Exactly solvable pieces for the spin-3/2 Heisenberg model on a planar tiling (3⁶; 3².6; 3².6.3².6.3².6), J = (−1, 1/2, 1/4)

Spins 3/2 sit on an infinite planar tiling with the polygons (3⁶; 3².6; 3².6.3².6.3².6) around its vertices. Its 2D cell has five sites (A, B, C1 to C3), and C1(1,0) is C1 shifted by (1,0) cells. Each cell's twelve bonds form three symmetry classes:
class 1, J₁ = −1: B–C1, B–C2, B–C3 (making three-arm stars)
class 2, J₂ = 1/2: A–C1, A–C1(1,0), A–C2(1,0), A–C2(0,1), A–C3, A–C3(0,1) (making a connected net)
class 3, J₃ = 1/4: A–B, A–B(1,0), A–B(0,1) (making a connected net)
H = Σ J Sᵢ·Sⱼ counts each bond once, with ħ = 1. Bound the ground-state energy per site, e.

Decimal bounds are rounded outwards (lower ones down, upper ones up). Gaps and percentages come from the printed numbers.

Let cₖ be the mean of ⟨S·S⟩ over class k. The classes have 3/5, 6/5 and 3/5 bonds per site, so e = −(3/5)c₁ + (3/5)c₂ + (3/20)c₃. An operator inequality on a small piece, averaged over its symmetry copies, constrains c₁, c₂ and c₃ in any state. Minimizing e under such constraints gives a lower bound. A piece's sites are numbered as listed, and a sum of spins shares its letter with its quantum number.

Single bonds allow −15/4 ≤ c₁, c₂, c₃ ≤ 9/4, so e ≥ −333/80, with the optimum c = (9/4, −15/4, −15/4).

Stars.
(a) On the six-arm star {A, C1, C3, C1(1,0), C2(1,0), C2(0,1), C3(0,1)}, K = S₂+…+S₇ and T = S₁+K give S₁·K = (1/2)T(T+1) − (1/2)K(K+1) − 15/8, with minimum −15 at (K, T) = (9, 15/2) (next −27/2 at (8, 13/2), then −12 at (7, 11/2)). Its six bonds of class 2 give 6c₂ ≥ −15, which the last optimum's −45/2 violates.
(b) On the nine-arm star {A, B, C1, C3, B(1,0), B(0,1), C1(1,0), C2(1,0), C2(0,1), C3(0,1)}, K = S₂+…+S₁₀ and T = S₁+K give S₁·K = (1/2)T(T+1) − (1/2)K(K+1) − 15/8, with minimum −87/4 at (K, T) = (27/2, 12) (next −81/4 at (25/2, 11), then −75/4 at (23/2, 10)). Its bonds 1–3, 1–4, 1–7, 1–8, 1–9, 1–10 (class 2) and 1–2, 1–5, 1–6 (class 3) give 6c₂ + 3c₃ ≥ −87/4, which the last optimum's −135/4 violates.
By c₁ ≤ 9/4, (a) and (b), e = (3/5)(−c₁) + (1/20)(6c₂) + (1/20)(6c₂ + 3c₃) ≥ −27/20 − 3/4 − 87/80 = −51/16, now at c = (9/4, −5/2, −9/4).

Simplices gain nothing, as c = (9/4, −5/2, −9/4) still satisfies the one inequality kept for these pieces: c₁ + c₂ + c₃ ≥ −21/4, from equal weights on the triangle {A, B, C3}.

Complete multipartite pieces.
(c) On the square {A, A(1,0), B(1,0), C1(1,0)} (opposite corners first), K = S₁+S₂, L = S₃+S₄ and T = K+L give K·L = (1/2)T(T+1) − (1/2)L(L+1) − (1/2)K(K+1), with minimum −12 at (K, L, T) = (3, 3, 0) (next −11 at (3, 3, 1)). Its bonds 1–4, 2–4 (class 2) and 1–3, 2–3 (class 3) give 2c₂ + 2c₃ ≥ −12, which the last optimum's −19/2 satisfies.
They gain nothing, as c = (9/4, −5/2, −9/4) still satisfies both inequalities kept for these pieces. The other is 2c₁ + 2c₂ ≥ −12, from equal weights on the square {A, B, C1, C3} (opposite corners first).

Pieces with weighted inner bonds gain nothing, as c = (9/4, −5/2, −9/4) still satisfies all 128 inequalities kept for these pieces, which aren't listed here.

Trial states give upper bounds.
Put B, C1, C2 and C3 down and A up in every cell. Then 0 of 3, 6 of 6 and 3 of 3 bonds are antiparallel, so c = (9/4, −9/4, −9/4) and e ≤ −243/80 = −3.0375.
On each antiparallel bond, with i up and j down, now apply exp(−2iθ SˣᵢSʸⱼ), and write s = sin θ, u = cos θ. These gates commute, and a partner of spin S shortens a site's mean spin by u^(2S). Summing 2S over a site's partners gives m = 27 (A), 9 (B) and 6 (C1, C2, C3). With g = uᵐ⁻¹, a gated bond's ⟨S·S⟩ is multiplied by gᵢgⱼ + s(gᵢ + gⱼ), and any other's by u^(2S) for each partner that its ends don't share:
  c₁ = (9/4)u³
  c₂ = −(9/4)u³¹ − (9/4)su⁵ − (9/4)su²⁶
  c₃ = −(9/4)u³⁴ − (9/4)su⁸ − (9/4)su²⁶
At s = 0.06, c ≈ (2.23786, −2.39028, −2.37808) and e ≤ −3.1335.

Each row keeps the pieces above it, except in the last column. Gaps run from the exact fractions above to the −3.1335 of the gated state, relative to its magnitude.
pieces added | inequalities kept for these pieces (the strongest for each left side) | e ≥ | gap | e ≥ from these and single bonds
single bonds | 6 | −4.1625 | 33% | −4.1625
stars | 15 | −3.1875 | 1.7% | −3.1875
simplices | 1 | −3.1875 | 1.7% | −4.1625
complete multipartite pieces | 2 | −3.1875 | 1.7% | −3.9375
pieces with weighted inner bonds | 128 | −3.1875 | 1.7% | −3.3483
The last column also rests on:
  −10c₁ + 6c₂ − 5c₃ ≥ −117/4, from weights 3 (2–3, 2–4) and −5 (1–2, 1–3, 1–4) on the braced square {B, A, C1, C3}
  c₁ + 6c₂ + 2c₃ ≥ −75/4, from weights 2 (1–2, 1–3, 1–4, 1–5) and 1 (4–5) on the 5-site piece {A, C1, C1(1,0), B, C3}
  for complete multipartite pieces, e = (3/5)(−c₁) + (9/20)c₂ + (3/40)(2c₂ + 2c₃) ≥ −27/20 − 27/16 − 9/10 = −63/16
  for pieces with weighted inner bonds, e = (87/140)(−c₁) + (1/140)(−10c₁ + 6c₂ − 5c₃) + (13/140)(c₁ + 6c₂ + 2c₃) ≥ −783/560 − 117/560 − 195/112 = −375/112
Of the inequalities kept in all rows together, 139 aren't printed above, as no bound in the table needs them.

So −3.1875 ≤ e ≤ −3.1335. The gated state leaves slack 0.0121 in c₁ ≤ 9/4, 0.6583 in (a) and 0.2741 in (b). Multiplied by 3/5, 1/20 and 1/20, that is 13%, 61% and 25% of the gap of 0.0540 (99% in all, owing to rounding). With e ≤ −3.1335, single bonds and the lettered inequalities force c₁ ≥ 2.160; −2.500 ≤ c₂ ≤ −2.320; −2.610 ≤ c₃ ≤ −1.890. Separable pairs have c₂ ≥ −9/4, so there are entangled bonds in class 2.

Varying J₂ alone also uses:
  3c₃ ≥ −33/4, from equal weights on the three-arm star {A, B, B(1,0), B(0,1)}
The bound is then a broken line:
J₂ | optimal c | e ≥
0 to 1/4 | (9/4, −9/4, −11/4) | −141/80 − (27/10)J₂
1/4 to 2 | (9/4, −5/2, −9/4) | −27/16 − 3J₂